Order of two Bloch levels at X in a face-centred cubic lattice with space group F4̄3m

A particle in the infinite continuum has H = −∇² + V, with

V = −3 C₁ + 0.8 C₂ + 1.5 C₃
C₁ = cos x cos y cos z
C₂ = cos 2x + cos 2y + cos 2z
C₃ = sin 3x sin y sin z + cyclic

Lengths are in units of a/2π and energies of (2πħ/a)²/2m, for a cube of side a. Reciprocal vectors G = (h, j, l) have integer entries that are all even or all odd, and |G|² = h² + j² + l².

At Bloch vector k = (1, 0, 0), sector A is even under (x, y, z) → (x, −z, −y) and (−x, −y, z). Sector B is even under (x, z, y), and odd under (−x, −z, y). Bound their lowest levels, E_A and E_B, and Δ = E_B − E_A. “+ cyclic” adds the two images, under x → y → z → x, of all the terms before it in its sum.

Bounds are rounded outwards (lower ones down, upper ones up), and each term in a sum's upper bound is rounded up. Percentages, and bounds on Δ for this V, come from the printed numbers.

Term by term V ≥ −(3×1 + 0.8×3 + 1.5×3) = −9.9, and subdividing the cell proves V ≥ v = −6.91.

Sector A has symmetrized waves of kinetic energy 1, 2, 5, …, of which eight are needed.

function | kinetic energy t | mean square
f₁ = cos x | 1 | 1/2
f₂ = cos y cos z | 2 | 1/4
f₃ = cos x cos 2y + cos x cos 2z | 5 | 1/2
f₄ = cos 2x cos y cos z | 6 | 1/8
f₅ = sin 2x sin y sin z | 6 | 1/8
f₆ = cos 3x | 9 | 1/2
f₇ = sin 2x sin 3y sin z + sin 2x sin y sin 3z | 14 | 1/4
f₈ = sin 4x sin y sin z | 18 | 1/8

C₁f₁ = (1/2) f₂ + (1/2) f₄
C₂f₁ = (1/2) f₁ + f₃ + (1/2) f₆
C₃f₁ = (1/2) f₅ + (1/2) f₇ + (1/2) f₈
Vf₁ = 0.4 f₁ − 1.5 f₂ + 0.8 f₃ − 1.5 f₄ + 0.75 f₅ + 0.4 f₆ + 0.75 f₇ + 0.75 f₈

So f₁ has energy θ = 1 + 0.4 = 1.4, and squared couplings (after normalization) w₂ = 1.5²/2 = 1.125, w₃ = 0.8² = 0.64, w₄ = 1.5²/4 = 0.5625, w₅ = 0.75²/4 = 0.140625, w₆ = 0.4² = 0.16, w₇ = 0.75²/2 = 0.28125 and w₈ = 0.75²/4 = 0.140625. W = V − v is nonnegative with mean 7.31 in f₁, so Cauchy–Schwarz gives W ≥ |Wf₁⟩⟨Wf₁|/⟨f₁, Wf₁⟩ (Aronszajn). This rank-one term lifts the lowest level of −∇² + v from −5.91 to at least E, for any E between that and the next level, −4.91, at which Σ w/(t + v − E) ≤ 7.31²/(E + 5.91) − 7.31. At E = −4.94 the left side is 1.125/0.03 + 0.64/3.03 + 0.703125/4.03 + 0.16/7.03 + 0.28125/12.03 + 0.140625/16.03 ≤ 37.500 + 0.212 + 0.175 + 0.023 + 0.024 + 0.009 = 37.943 and the right is at least 47.778, so E_A ≥ −4.94. V averages 0.8 in f₂, so f₁ + u f₂ has energy (1.4 − 1.5 u + 1.4 u²)/(1 + 0.5 u²), and u = 0.76 gives E_A ≤ 0.83.

Sector B starts at t = 1, 2, 5, …, of which eight are needed.

function | t | mean square
g₁ = sin x | 1 | 1/2
g₂ = sin x cos 2y + sin x cos 2z | 5 | 1/2
g₃ = cos 2x sin y sin z | 6 | 1/8
g₄ = sin 2x cos y cos z | 6 | 1/8
g₅ = sin 3x | 9 | 1/2
g₆ = sin 3y sin z + sin y sin 3z | 10 | 1/2
g₇ = cos 2x sin 3y sin z + cos 2x sin y sin 3z | 14 | 1/4
g₈ = cos 4x sin y sin z | 18 | 1/8

C₁g₁ = (1/2) g₄
C₂g₁ = −(1/2) g₁ + g₂ + (1/2) g₅
C₃g₁ = (1/2) g₃ + (1/2) g₆ − (1/2) g₇ − (1/2) g₈
Vg₁ = −0.4 g₁ + 0.8 g₂ + 0.75 g₃ − 1.5 g₄ + 0.4 g₅ + 0.75 g₆ − 0.75 g₇ − 0.75 g₈

Here θ = 1 − 0.4 = 0.6, and w₂ = 0.8² = 0.64, w₃ = 0.75²/4 = 0.140625, w₄ = 1.5²/4 = 0.5625, w₅ = 0.4² = 0.16, w₆ = 0.75² = 0.5625, w₇ = 0.75²/2 = 0.28125 and w₈ = 0.75²/4 = 0.140625. Now W has mean 6.51, and E = −4.92 lies between −5.91 and −4.91. The sum is 0.64/3.01 + 0.703125/4.01 + 0.16/7.01 + 0.5625/8.01 + 0.28125/12.01 + 0.140625/16.01 ≤ 0.213 + 0.176 + 0.023 + 0.071 + 0.024 + 0.009 = 0.516, against 6.51²/0.99 − 6.51 ≥ 36.298, so E_B ≥ −4.92. V averages −0.4 in g₂, so g₁ + u g₂ has energy (0.6 + 1.6 u + 4.6 u²)/(1 + u²), and u = −0.19 gives E_B ≤ 0.45.

So far −5.75 ≤ Δ ≤ 5.39, which leaves the order open. Now let P project on a sector's n functions of least kinetic energy, listed above or not. Ritz's upper bound ignores the rest. Schur's lower bound keeps the couplings to them, but lowers V to −6.91 among them. Aronszajn's lowers W = V + 6.91 ≥ 0 to WP(PWP)⁻¹PW, and also bounds the second level, which Temple's inequality needs.

sector | n | Ritz (upper) | Schur | Aronszajn | Temple | (upper − best lower)/splitting | time
A | 1 | 1.40 | −5.10 | −4.94 | no bound | 982% | 5 ms
A | 3 | 0.82 | −1.23 | −1.08 | no bound | 294% | 5 ms
A | 8 | 0.741 | 0.655 | 0.660 | 0.481 | 13% | 6 ms
A | 18 | 0.7054 | 0.7033 | 0.7033 | 0.6892 | 0.33% | 7 ms
A | 40 | 0.704003 | 0.703940 | 0.703941 | 0.702899 | 0.0096% | 10 ms
A | 88 | 0.70394942 | 0.70394936 | 0.70394936 | 0.70394764 | 9.3×10⁻⁶% | 23 ms
B | 1 | 0.60 | −4.92 | −4.92 | no bound | 855% | 4 ms
B | 3 | 0.44 | −1.45 | −1.29 | no bound | 268% | 4 ms
B | 8 | 0.27 | −0.19 | −0.14 | −3.41 | 64% | 5 ms
B | 18 | 0.072 | 0.054 | 0.055 | −0.286 | 2.6% | 6 ms
B | 40 | 0.05898 | 0.05850 | 0.05852 | 0.03904 | 0.071% | 9 ms
B | 88 | 0.0585743 | 0.0585725 | 0.0585725 | 0.0584404 | 0.00028% | 23 ms

Hence −0.64537692 ≤ Δ ≤ −0.64537506, and B is lower. Among all the levels at this k (uncertified), E_A is band 2 and E_B is band 1.

First-order perturbation theory gives Δ = −0.8. Second order gives 1.4 − 1.125/1 − 0.64/4 − 0.703125/5 − 0.16/8 − 0.28125/13 − 0.140625/17 ≈ −0.076 for A, which is provably too low, by about 121% of |Δ|. For B it gives 0.6 − 0.64/4 − 0.703125/5 − 0.16/8 − 0.5625/9 − 0.28125/13 − 0.140625/17 ≈ 0.187, which is provably too high, by about 20% of |Δ|.

With λV in place of V, the two unrounded second-order sums predict Δ ≈ −0.8 λ + 1.063 λ².

λ | predicted | certified Δ
−1 | 1.86 | [1.77, 1.78]
0.25 | −0.134 | [−0.152, −0.151]
0.5 | −0.134 | [−0.266, −0.265]
1 | 0.263 | [−0.646, −0.645]
2 | 2.65 | [−2.64, −2.63]
4 | 13.8 | [−8.62, −8.61]